Quantum bond vibrations in a C₁₈H₁₄ skeleton with two five-membered rings and one six-membered ring

In a Su–Schrieffer–Heeger model without Coulomb terms, 18 π electrons in all, each of spin ½, move on 18 carbon atoms, bonded along 1–2–3–4–5–6–7–8–9–10–11–12–7, 5–18–17–16–6, 8–15–14–13–9. The one-electron matrix h has −t on each of the 20 bonds, and each t is the coordinate of its own untruncated oscillator, with the potential (t − 1)²/κ and the quantum ω. In units of an unstrained bond's hopping, κ = 0.4 and ω = 0.2. Enclose the ground energy E, counted from the free oscillators' zero-point energy.

Bounds are rounded outwards (lower ones down, upper ones up), and both terms of a bond's energy are rounded so as to lower it. The tables' gaps come from the printed numbers.

At t = 1, det(x + h) = (x − 1)(x² + x − 1)(x¹⁵ − 18x¹³ − x¹² + 127x¹¹ + 12x¹⁰ − 449x⁹ − 51x⁸ + 842x⁷ + 93x⁶ − 809x⁵ − 62x⁴ + 347x³ − 3x² − 48x + 7). The occupied Hückel levels are −2.458, −2.168, −1.663, −1.542, −1.298, −1.000, −0.746, −0.618, −0.339, which before rounding give −23.665. A Lewis structure that doubles 1–2, 3–4, 5–18, 6–7, 8–15, 9–10, 11–12, 13–14, 16–17, at t = 1.4, gives E ≤ −9·2.4 = −21.6.

At any geometry the electrons' energy is at least −tr|X|, with X = h − μ, and tr|X| ≤ tr(A + XA⁻¹X)/2 for every matrix A > 0. That is quadratic in the t's, so H lies above a set of softened harmonic oscillators. For μ = 0 and a diagonal A, each atom adds −A/2. A bond gains −ct², with c the mean of 1/A on its two atoms, and its ground energy is −c/(1 − κc) + (ω/2)(√(1 − κc) − 1).
A = 1.9, as in McClelland's bound, gives E ≥ −18·0.95 − 20(0.6667 + 0.0112) = −30.658. Better, take A = 1.4 on the one atom with one bond, 1.8 on the twelve atoms with two bonds and 2.2 on the five atoms with three bonds:
one bond of type 1–2: c = 40/63, 1 − κc = 47/63, energy −0.8511 − 0.0137
eight bonds of type 2–2: c = 5/9, 1 − κc = 7/9, energy −0.7143 − 0.0119
seven bonds of type 2–3: c = 50/99, 1 − κc = 79/99, energy −0.633 − 0.0107
four bonds of type 3–3: c = 5/11, 1 − κc = 9/11, energy −0.5556 − 0.0096
So E ≥ −(1·1.4 + 12·1.8 + 5·2.2)/2 − 1·0.8648 − 8·0.7262 − 7·0.6437 − 4·0.5652 = −30.4411.

From above, relaxing the bonds to t = 1 + κp, with p the bond order, moves the levels to −3.00, −2.66, −2.09, −1.94, −1.60, −1.28, −0.95, −0.76, −0.49, at an elastic cost of 2.944. From the unrounded levels, that determinant gives E ≤ −26.581, and mixing in states with one phonon and one electron–hole pair gives E ≤ −26.674 (20 ms). The unrounded levels' HOMO–LUMO gap goes from 0.155 to 0.309. The tables give upper minus lower bound relative to the upper bound's gain over Hückel, here 3.009. The choice A = |X|, with μ at the Fermi level, makes the inequality exact at one geometry. At the relaxed one its diagonal is 1.20, 1.73, 1.57, 1.60, 1.86, 1.82, 1.90, 1.88, 1.91, 1.57, 1.66, 1.59, 1.48, 1.63, 1.47, 1.53, 1.59, 1.51. The first two rows are worked above, and each later bound is a separate certificate with a full matrix A.
A | E ≥ | gap
a number | −30.658 | 132%
by number of bonds | −30.4411 | 125%
|X| with every t ≈ 1.24 | no bound: the oscillators are unstable | undefined
|X| at the relaxed geometry | −27.277 | 20%
optimized (0.2 s) | −27.122 | 15%

At the relaxed geometry the comparison potential touches the true one and is convex, so for classical nuclei that geometry is the global minimum (to 10⁻⁶ in energy). The optimized A leaves frequencies of 0.61 to 0.90 times ω. Against the determinant it loses 0.541, 15% of that in the potential's minimum and 85% in zero-point energy, while the phonon admixture gains 0.093. Uncertified:
bonds | Hückel p | relaxed t | mean t in the lower bound
1–2 | 0.84 | 1.35 | 1.34
2–3 | 0.51 | 1.18 | 1.19
3–4 | 0.73 | 1.32 | 1.29
4–5 | 0.52 | 1.19 | 1.21
5–6 | 0.40 | 1.16 | 1.17
5–18 | 0.64 | 1.27 | 1.23
6–7 | 0.55 | 1.23 | 1.20
6–16 | 0.57 | 1.21 | 1.23
7–8 | 0.51 | 1.20 | 1.20
7–12 | 0.49 | 1.18 | 1.21
8–9 | 0.50 | 1.19 | 1.19
8–15 | 0.57 | 1.24 | 1.22
9–10 | 0.64 | 1.27 | 1.25
9–13 | 0.46 | 1.17 | 1.19
10–11 | 0.57 | 1.21 | 1.24
11–12 | 0.74 | 1.31 | 1.28
13–14 | 0.71 | 1.30 | 1.28
14–15 | 0.60 | 1.23 | 1.24
16–17 | 0.68 | 1.29 | 1.25
17–18 | 0.60 | 1.22 | 1.25

one change | range of relaxed t | E ≥, relaxed A | E ≥, optimized A | E ≤ | gap
ω = 0.03 | as above | −26.686 | −26.679 | −26.597 | 2.8%
ω = 0.3 | as above | −27.625 | −27.342 | −26.711 | 21%
ω = 0.5 | as above | −28.320 | −27.742 | −26.776 | 31%
ω = 1 | as above | −30.057 | −28.616 | −26.900 | 53%
κ = 0.1 | 1.04 to 1.09 | −24.592 | −24.565 | −24.418 | 20%
κ = 0.2 | 1.08 to 1.17 | −25.500 | −25.430 | −25.169 | 17%
κ = 0.3 | 1.12 to 1.26 | −26.392 | −26.281 | −25.921 | 16%
κ = 1.2 | 1.40 to 2.13 | unstable | −33.742 | −32.795 | 10%
κ = 1.5 | 1.46 to 2.43 | unstable | −36.230 | −35.161 | 9.3%